Stacking of close-packed layers, with V₂, V₃, V₄ and V₆

An infinite stack of close-packed layers has each layer in position A, B or C, unlike the one below. Let δₖ be 1 if layers i − k and i have the same position, and 0 otherwise. The energy is the sum over i of w = V₂δ₂ + V₃δ₃ + V₄δ₄ + V₆δ₆. Bound the least energy per layer, E₀, over all sequences, for (V₂, V₃, V₄, V₆) = (−6, 3, 4, −1), (6, −3, −1, 4) and (−2, −1, −3, 3).

Call a layer h if its two neighbours have the same position, and c otherwise. Then δ₂ = 1 after h, δ₃ = 1 after cc, δ₄ = 1 after chc, hch or hhh and δ₆ = 1 after ccccc, cchcc, chcch, chchh, chhhc, hcchc, hchch, hchhh, hhchc, hhhch or hhhhh. A sequence is a walk v → v′ on 16 states, the last four symbols, and w(x) is the cost of appending x. For any function u, u(v′) − u(v) telescopes, so E₀ ≥ min [w + u(v′) − u(v)] over all steps. Any cycle's mean cost is an upper bound, and the best u reaches the minimum mean cycle.

For (−6, 3, 4, −1), no step is cheaper than appending h to chcc, so E₀ ≥ −6 − 1 = −7.

v | w(c) | w(h)
cccc | 2 | −6
ccch | 4 | −6
cchc | 2 | −2
cchh | 0 | −2
chcc | 3 | −7
chch | 4 | −7
chhc | 3 | −2
chhh | −1 | −2
hccc | 3 | −6
hcch | 3 | −6
hchc | 3 | −3
hchh | 0 | −3
hhcc | 3 | −6
hhch | 3 | −6
hhhc | 3 | −3
hhhh | 0 | −3

Write the state as abde, with c = +1 and h = −1. A linear program finds the best polynomial u of each degree.
Karp's algorithm finds the cycle (chhh) = 8H, which gives E₀ ≤ −13/4. Gaps are relative to the full range of the energy per layer, from the minimum to the maximum mean cycle, 21/4.
Degree 1, 4 coefficients: u = (−a − 6d − 6e)/4 gives E₀ ≥ −7/2, a gap of 4.8%.
Degree 2, 10 coefficients: u = (3ab + bd − 22d − 24e − 5ad − 8be)/16 gives E₀ ≥ −13/4. Then no excess Δ = w + u(v′) − u(v) + 13/4 is negative:

v | u | Δ(c) | Δ(h)
cccc | −55/16 | 21/4 | 5/4
ccch | 9/16 | 13/2 | 1/2
cchc | −3/16 | 5/2 | 1/2
cchh | 61/16 | 0 | 0
chcc | −47/16 | 6 | 0
chch | −15/16 | 7 | 0
chhc | 9/16 | 15/4 | 3/4
chhh | 41/16 | 0 | 1
hccc | −51/16 | 6 | 1
hcch | 13/16 | 21/4 | 1/4
hchc | −19/16 | 9/2 | 1/2
hchh | 45/16 | 1 | 0
hhcc | −31/16 | 5 | 0
hhch | 1/16 | 5 | 0
hhhc | 5/16 | 4 | 0
hhhh | 37/16 | 5/4 | 1/4

Δ vanishes along chhh → hhhc → hhch → hchh → chhh, which repeats (chhh), the polytype 8H with layers ABCBCBAB, so E₀ = (3V₂ + 2V₄ + 3V₆)/4 = −13/4. No other cycle ties. A cheapest fault, …(chhh) chhchhh (chhh)…, pays 1 on hchh → chhc and 3/4 on chhc → hhch, or 7/4 in all. Now vary V₆ alone. As E₀ is concave, certificates at the crossings and limits (not shown) prove the whole table.

a ground state | E₀ | range
(h) = 2H | V₆ − 2 | V₆ ≤ −2
(chhh) = 8H | (3V₆ − 10)/4 | −2 ≤ V₆ ≤ −2/9
(chh) = 9R | −8/3 | V₆ ≥ −2/9

For (6, −3, −1, 4), no step is cheaper than appending c to chcc, so E₀ ≥ −3.

v | w(c) | w(h)
cccc | 1 | 6
ccch | −1 | 6
cchc | 1 | 5
cchh | 0 | 5
chcc | −3 | 10
chch | −1 | 10
chhc | −3 | 5
chhh | 4 | 5
hccc | −3 | 6
hcch | 3 | 6
hchc | −3 | 9
hchh | 0 | 9
hhcc | −3 | 6
hhch | 3 | 6
hhhc | −3 | 9
hhhh | 0 | 9

Karp's algorithm finds the cycle (cccch) = 10H, which gives E₀ ≤ 0. Gaps are relative to the full range, 9.
Degree 1, 4 coefficients: u = (5a + 10b + 10d + 11e)/4 gives E₀ ≥ −1/2, a gap of 5.6%.
Degree 2, 10 coefficients: u = (4a + 7b + 11d + 10e + 3ab − ad + 2be)/4 gives E₀ ≥ 0. Then no excess Δ = w + u(v′) − u(v) is negative:

v | u | Δ(c) | Δ(h)
cccc | 9 | 1 | 0
ccch | 3 | 0 | 1
cchc | 4 | 0 | 0
cchh | −2 | 0 | 1
chcc | 3 | 0 | 7
chch | −1 | 0 | 5
chhc | −2 | 2 | 6
chhh | −6 | 7 | 4
hccc | 6 | 0 | 3
hcch | 0 | 7 | 4
hchc | 0 | 0 | 8
hchh | −6 | 4 | 9
hhcc | 3 | 0 | 3
hhch | −1 | 4 | 1
hhhc | −3 | 3 | 11
hhhh | −7 | 4 | 9

Δ vanishes along ccch → cchc → chcc → hccc → cccc → ccch, which repeats (cccch), the polytype 10H with layers ABCABCBACB, so E₀ = (V₂ + 3V₃ + V₄ + V₆)/5 = 0. Other cycles, such as (cccchch) = 7H, have no excess either. In all, 8 steps on 7 states lie on such cycles. The largest eigenvalue of their adjacency matrix is the root 1.1237 of x⁵ + x⁴ − x² − x − 1, whose logarithm, 0.117, is the residual entropy per layer. Now vary V₃ alone.

a ground state | E₀ | range
(c) = 3C | 4 + V₃ | V₃ ≤ −11/2
(cccch) = 10H | (9 + 3V₃)/5 | −11/2 ≤ V₃ ≤ −3
(cccchch) = 7H | (9 + 3V₃)/7 | −3 ≤ V₃ ≤ 9/4
(ccchch) = 18R | (9 + 2V₃)/6 | 9/4 ≤ V₃ ≤ 13/2
(chh) = 9R | 11/3 | V₃ ≥ 13/2

For (−2, −1, −3, 3), no step is cheaper than appending h to cchc, so E₀ ≥ −2 − 3 = −5.

v | w(c) | w(h)
cccc | 2 | −2
ccch | −3 | −2
cchc | 2 | −5
cchh | 0 | −5
chcc | −1 | 1
chch | −3 | 1
chhc | −1 | −5
chhh | 3 | −5
hccc | −1 | −2
hcch | 0 | −2
hchc | −1 | −2
hchh | 0 | −2
hhcc | −1 | −2
hhch | 0 | −2
hhhc | −1 | −2
hhhh | 0 | −2

Karp's algorithm finds the cycle (ch) = 4H, which gives E₀ ≤ −5/2. Gaps are relative to the full range, 9/2.
Degree 1, 4 coefficients: u = −a − b − d − e gives E₀ ≥ −3, a gap of 11%.
Degree 2, 10 coefficients: u = (4ad + ae + 3be − 17a − 16b − 11d − 10e − bd)/16 gives E₀ ≥ −11/4, a gap of 5.6%.
Degree 3, 14 coefficients: u = (6ad + 2ae + 5be + ade − 14a − 16b − 11d − 10e − 3ab − 4bd − 2abe − 2bde)/16 gives E₀ ≥ −5/2. Then no excess Δ = w + u(v′) − u(v) + 5/2 is negative:

v | u | Δ(c) | Δ(h)
cccc | −3 | 9/2 | 5/4
ccch | −9/4 | 0 | 3/2
cchc | −7/4 | 6 | 0
cchh | −5/4 | 13/4 | 0
chcc | −1/4 | 0 | 3
chch | 3/4 | 0 | 17/4
chhc | −1/2 | 7/4 | 0
chhh | 5/4 | 11/2 | 0
hccc | −7/4 | 1/4 | 0
hcch | −3/4 | 3/2 | 0
hchc | 5/4 | 0 | 0
hchh | 3/2 | 1/2 | 1/4
hhcc | −1/4 | 0 | 0
hhch | 2 | 7/4 | 0
hhhc | 5/4 | 0 | 5/4
hhhh | 15/4 | 0 | 1/2

Δ vanishes along chch → hchc → chch, which repeats (ch), the polytype 4H with layers ABCB, so E₀ = (V₂ + 2V₄ + V₆)/2 = −5/2. Other cycles, such as (ccchch) = 18R and (cchhhh) = 18R, have no excess either. In all, 13 steps on 12 states lie on such cycles. The largest eigenvalue of their adjacency matrix is the root 1.2106 of x⁶ − x⁴ − 1, whose logarithm, 0.191, is the residual entropy per layer. Now vary V₄ alone.

a ground state | E₀ | range
(ch) = 4H | (1 + 2V₄)/2 | V₄ ≤ −3
(cchhhh) = 18R | (2V₄ − 9)/6 | −3 ≤ V₄ ≤ 3/4
(cchh) = 12R | −5/4 | V₄ ≥ 3/4